A Landau-level droplet of nine spin-polarized fermions at L = 76 with V₁, V₃ and V₅ repulsion: bounds from smaller clusters

Nine spin-polarized fermions in the plane are restricted to one Landau level, with orbitals of angular momentum 0, 1, 2, … and total angular momentum L = 76, which leaves 13,338 states. A pair of relative angular momentum m (odd) has the energy V_m = 1 at m = 1, 0.5 at m = 3, 0.25 at m = 5 and 0 beyond. Bound the least interaction energy E.

Bounds are rounded outwards (lower ones down, upper ones up), the certificate's constant down, and the first term of each S(x) up. Gaps come from the printed numbers.

The energy is Σ V_m n_m, where n_m ≥ 0 is the mean number of pairs with that m, so conditions on the n_m bound it from below. The m of the 36 pairs sum to 9/2 times the part of L that isn't in the centre of mass, so Σ m n_m ≤ 9·76/2 = 342, a mean m ≤ 19/2. That allows n₇ = 36, so it gives only E ≥ 0.

The guiding-centre structure factor at wave number √x is a mean square. Averaged over directions, that says S(x) = 4.5 exp(x/2) + Σ n_m L_m(x) ≥ 0, with Laguerre's L_m. With the first term rounded up, that optimum has S(0.5) ≈ 5.78 + 36·(−0.518) ≈ −12.9. Imposing it at 19 points up to x = 5 gives 5.50, at n₁ ≈ 2.81, n₃ ≈ 5.38, n₇ ≈ 18.34, n₁₉ ≈ 2.08 and n₂₁ ≈ 7.39 (rounded afterwards). The rounded certificate is V_m ≥ 0.6153 − 0.036 m + 0.55 L_m(0.4) + 0.207 L_m(0.5) + 0.00643 L_m(3) for m = 1, 3, …, 75, so E ≥ 36·0.6153 − 0.036·342 − 0.55·5.5 − 0.207·5.78 − 0.00643·20.17 ≥ 5.48. The unrounded certificate, which isn't printed, proves the stronger 5.50.

Clusters give another bound. Let e_k(M) be the least energy of k particles with angular momentum M. Any k of the nine have the same energy per pair as the whole, and a mean internal M ≤ 76(k − 1)/8, so the lower convex hull of e_k over all M ≤ 76 bounds that energy. Only M near the mean are listed, but the hull also takes in the others, bounded by diagonalization or by the hull for k − 1.
k = 3, mean M ≤ 19: for M = 14 to 24, e₃ ≥ 0.4657, 0.1751, 0.1751, 0.1751, 0.0368, 0.0368, 0.0368, 0, 0, 0, 0. The hull rests on M = 18 and 21, so E ≥ (36/3)·[(2/3)·0.0368 + (1/3)·0] ≥ 0.29.
k = 4, mean M ≤ 57/2: for M = 24 to 33, e₄ ≥ 0.8183, 0.8183, 0.5164, 0.5164, 0.5011, 0.5011, 0.258, 0.258, 0.258, 0.258. The hull rests on M = 26 and 30, so E ≥ (36/6)·[(3/8)·0.5164 + (5/8)·0.258] ≥ 2.12.

From above, the best single configuration, in the orbitals 0, 6, 7, 8, 9, 10, 11, 12, 13, has n₁, n₃, …, n₁₅ ≈ 4.12, 5.30, 5.32, 3.71, 2.51, 2.24, 2.56, 2.77 and, from all its unrounded n_m, E ≤ 8.10. Diagonalization gives 3.03, 6.40, 4.63, 5.03, 3.64, 2.38, 1.76, 1.74 and E ≤ 7.39.
bound | largest matrix | E ≥ | gap/7.39 | time
pairs | 1 | 0.00 | 100% | –
pairs and S(x) | 1 | 5.50 | 26% | 0.2 s
k = 3 | 48 | 0.29 | 96% | 10 ms
k = 4 | 321 | 2.12 | 71% | 90 ms

For L = 73 to 78, the best of these methods, rerun at each L, put E in [5.98, 7.80], [5.82, 7.72], [5.66, 7.53], [5.50, 7.39], [5.34, 7.23], [5.18, 7.05].